Consistent marginals for the XY Kondo necklace

Each cell n ∈ ℤ has two spins ½, with Pauli matrices (Xₙ, Yₙ, Zₙ) and (X′ₙ, Y′ₙ, Z′ₙ), and

H = Σₙ [XₙXₙ₊₁ + YₙYₙ₊₁ − 0.25 (XₙX′ₙ + YₙY′ₙ + ZₙZ′ₙ)].

Bound the ground-state energy per cell, e, by requiring a cluster's density matrix to look translation invariant.

Gaps and percentages come from the printed, rounded numbers, unless stated otherwise.

On the consecutive sites 1, 1′, 2, 2′, 3 (written 1…3), sharing each term equally among its copies gives

K = (1/2) (X₁X₂ + X₂X₃ + Y₁Y₂ + Y₂Y₃) − (1/8) (X₁X′₁ + X₂X′₂ + Y₁Y′₁ + Y₂Y′₂ + Z₁Z′₁ + Z₂Z′₂),

whose translates add up to H. The sectors of K begin at −1.6196 for even parity of the number of steps down from all spins up and −1.6196 for odd. So e ≥ −1.6196 (bounds are verified and rounded outwards). Averaged over translations, the true state has the same reduced density matrix (marginal) on sites 1, 1′, 2 and on 2, 2′, 3, and minimizing ⟨K⟩ under that condition raises the bound to −1.5733. To see what matters, each row below requires one more operator to have the same mean on all its copies in the cluster. Each was picked for its gain and simplicity, from up to 13 tried at that step.

operator | copies' means in the previous optimal density matrix | e ≥ | part of the full gain so far | lost if only this row is dropped (from unrounded values)
Z′ₙZₙ₊₁ | −0.05, −0.30 | −1.6097 | 21% | 3%
ZₙZ′ₙ | −0.14, 0.01 | −1.6065 | 28% | 17%
X′ₙXₙ₊₁ | −0.425, −0.488 | −1.6047 | 32% | 46%
Y′ₙYₙ₊₁ | −0.51, −0.62 | −1.5966 | 50% | 46%
XₙXₙ₊₁ | −0.662, −0.720 | −1.5952 | 53% | 0.1%
XₙX′ₙ | 0.494, 0.417 | −1.5939 | 56% | 44%
YₙY′ₙ | 0.60, 0.46 | −1.5737 | 99% | 44%

The multipliers of these conditions add terms that cancel between translates. Rounded, they give the certificate

K′ = 0.51 X₁X₂ + 0.49 X₂X₃ + 0.5 Y₁Y₂ + 0.5 Y₂Y₃ + 0.13 X₁X′₁ − 0.38 X₂X′₂ + 0.13 Y₁Y′₁ − 0.38 Y₂Y′₂ − 0.25 Z₂Z′₂ − 0.03 Z′₁Z₂ + 0.03 Z′₂Z₃ + 0.22 X′₁X₂ − 0.22 X′₂X₃ + 0.22 Y′₁Y₂ − 0.22 Y′₂Y₃.

The sectors of K′ begin at −1.5743 for even parity and −1.5743 for odd. So e ≥ −1.5743. The last row's −1.5737 uses the multipliers before rounding, and the full −1.5733 uses all the conditions, in separate certificates.

Matrix-product states of bond dimension χ give e ≤ −1.452 (χ = 2), −1.462 (χ = 4), −1.464 (χ = 8) and −1.465 (χ = 16 to 32). The best product state found has −1.250, so the correlation energy is about 0.215. The table's three lower bounds impose no condition, equal means for the terms of H, and equal marginals. The gap from the third to −1.465 is given relative to the correlation energy.

best cluster tried of each length | states | no condition | terms of H | marginals | gap | time
1, 1′, 2 | 8 | −2.064 | −2.064 | −2.064 | 279% | 0.3 s
1…2′ | 16 | −2.064 | −2.064 | −2.064 | 279% | 0.02 s
1…3 | 32 | −1.6196 | −1.616 | −1.5733 | 50% | 0.03 s
1…3′ | 64 | −1.618 | −1.612 | −1.547 | 38% | 0.05 s
1…4 | 128 | −1.6062 | −1.558 | −1.535 | 33% | 0.1 s
1…4′ | 256 | −1.6043 | −1.558 | −1.535 | 33% | 0.8 s

Hence −1.535 ≤ e ≤ −1.465. The lower bound comes from the marginals on sites 1…4′, by a separate certificate that is not printed. On sites 1…4′, operators outside H close 25% of the gap left at −1.558.

uncertified mean | optimum on 5 spins | on 8 | trial state
XₙXₙ₊₁ | −0.676 | −0.672 | −0.721
YₙYₙ₊₁ | −0.676 | −0.672 | −0.526
XₙX′ₙ | 0.467 | 0.374 | 0.628
YₙY′ₙ | 0.467 | 0.374 | 0.246
ZₙZ′ₙ | −0.049 | 0.013 | −0.005
Z′ₙZₙ₊₁ | −0.106 | −0.074 | −0.052
X′ₙXₙ₊₁ | −0.475 | −0.390 | −0.635
Y′ₙYₙ₊₁ | −0.475 | −0.390 | −0.259

The optimum has entropy 1.16 bits on sites 1…3 but 1.74 on 1, 1′, 2, a drop that no translation-invariant state can have. On 1…4′ the drop is 1.8 bits.

With coefficient g on O = ZₙZ′ₙ, equal marginals within sites 1…4 and freshly optimized trial states with χ ≤ 16 give:

g | e ≥ | e ≤ | product state | gap | ⟨O⟩ at the optimum | in the trial state
−0.125 | −1.539 | −1.469 | −1.250 | 32% | −0.059 | −0.067
−0.25 | −1.535 | −1.465 | −1.250 | 33% | 0.003 | −0.005
−0.375 | −1.541 | −1.468 | −1.250 | 33% | 0.087 | 0.059
−0.5 | −1.558 | −1.480 | −1.250 | 34% | 0.176 | 0.127
−0.75 | −1.628 | −1.546 | −1.250 | 28% | 0.390 | 0.499